Spectral gap of a quantum graph with 14 vertices and 21 wires

The wires are AB, AJ, BC, BG, CD, DE, FG, GH, GI, HL, IK, IL, JK of length 1; AM, BF, BK, CF, DN, EH, EL, IJ of length 2. The Hamiltonian is −d²/dx², with ψ continuous and outgoing slopes that add up to zero at each vertex, so λ₁ = 0. Bound the gap λ₂. How far does it rise when two vertices are merged?

Bounds are rounded outwards (lower ones down, upper ones up). Percentages and ratios come from the printed bounds.

Cutting AM or DN disconnects the graph, so rearrangement compares it only with an interval of the same length 29 (Nicaise): λ₂ ≥ π²/841 ≥ 0.0117.

From above, take ψ linear on each wire, with A = −6, B = −2, C = 2, D = 7, E = 6, F = 0, G = −1, H = 2, I = −2, J = −5, K = −4, L = 2, M = −10, N = 12.

wire | ℓ | ∫ψ′² | ∫ψ | ∫ψ²
AB | 1 | 16 | −4 | 52/3
AJ | 1 | 1 | −11/2 | 91/3
AM | 2 | 8 | −16 | 392/3
BC | 1 | 16 | 0 | 4/3
BF | 2 | 2 | −2 | 8/3
BG | 1 | 1 | −3/2 | 7/3
BK | 2 | 2 | −6 | 56/3
CD | 1 | 25 | 9/2 | 67/3
CF | 2 | 2 | 2 | 8/3
DE | 1 | 1 | 13/2 | 127/3
DN | 2 | 25/2 | 19 | 554/3
EH | 2 | 8 | 8 | 104/3
EL | 2 | 8 | 8 | 104/3
FG | 1 | 1 | −1/2 | 1/3
GH | 1 | 9 | 1/2 | 1
GI | 1 | 1 | −3/2 | 7/3
HL | 1 | 0 | 2 | 4
IJ | 2 | 9/2 | −7 | 26
IK | 1 | 4 | −3 | 28/3
IL | 1 | 16 | 0 | 4/3
JK | 1 | 1 | −9/2 | 61/3
all | 29 | 139 | −1 | 1768/3

With its mean removed, λ₂ ≤ 139/(1768/3 − (−1)²/29) = 12093/51269 ≤ 0.2359.

On all such functions, ∫ψ′² − 0.21∫ψ² has the diagonal (2.22, 3.51, 2.22, 2.22, 1.65, 1.65, 3.72, 2.22, 3.15, 2.22, 2.22, 2.22, 0.36, 0.36) and the off-diagonals −1.035 for ℓ = 1 and −0.57 for ℓ = 2. Of its pivots 2.22, 3.03, 1.87, 1.65, 0.999, 1.05, 1.23, 0.465, −0.351, 16.7, 7.44, 2.29, 0.184, 0.079, one is negative, so these functions' gap exceeds 0.21. The rest of a general ψ vanishes at the vertices, adds its energy without a cross term, and costs at least π²/4. By Cauchy–Schwarz, 1/λ₂ ≤ 1/0.21 + 4/π², so λ₂ ≥ 0.1935. Dividing the wires into equal elements, the same two arguments give:

length | nodes | lower | upper | width/upper | time
1 | 22 | 0.2184 | 0.2234 | 2.2% | 1 ms
1/2 | 51 | 0.2190 | 0.2204 | 0.64% | 3 ms
1/4 | 109 | 0.21925 | 0.21956 | 0.14% | 8 ms
1/8 | 225 | 0.219295 | 0.219372 | 0.035% | 30 ms

On a wire of length ℓ, a solution of energy k² is fixed by its end values, which allows an exact count. The number of levels below k² is Σ⌊kℓ/π⌋ plus the number of negative Gaussian pivots of the vertex matrix with diagonal Σ cot kℓ and off-diagonals −1/sin kℓ.

Here every kℓ is below π, so only the pivots count.

k | pivots, A to N | count
0.4683 | 4.69, 6.36, 3.92, 3.44, 2.02, 2.04, 1.93, −0.719, 20.3, 5.82, 8.26, 4.24, 0.307, 4.2×10⁻⁵ | 1
0.46831 | 4.69, 6.36, 3.92, 3.44, 2.02, 2.04, 1.93, −0.720, 20.3, 5.82, 8.25, 4.24, 0.307, −5.3×10⁻⁵ | 2

The count alone gives 0.2193048 ≤ λ₂ ≤ 0.2193143, and its lower bound is 19 times the first one.

Merging is one constraint, so the new gap lies between λ₂ and λ₃. The same count gives λ₃ ≤ 0.3701, and is repeated for seven of the 91 pairs, starting where the trial ψ differs most.

merged | trial ψ at its vertices | new λ₂ ≥ | new λ₂ ≤ | change of midpoint
M with N | −10, 12 | 0.36670 | 0.36671 | +67%
F with N | 0, 12 | 0.26176 | 0.26177 | +19%
A with C | −6, 2 | 0.30024 | 0.30025 | +37%
A with F | −6, 0 | 0.24775 | 0.24776 | +13%
J with M | −5, −10 | 0.22818 | 0.22819 | +4.0%
H with I | 2, −2 | 0.24419 | 0.24420 | +11%
F with I | 0, −2 | 0.22202 | 0.22203 | +1.2%

Among these, the largest rise is 67%, for M with N.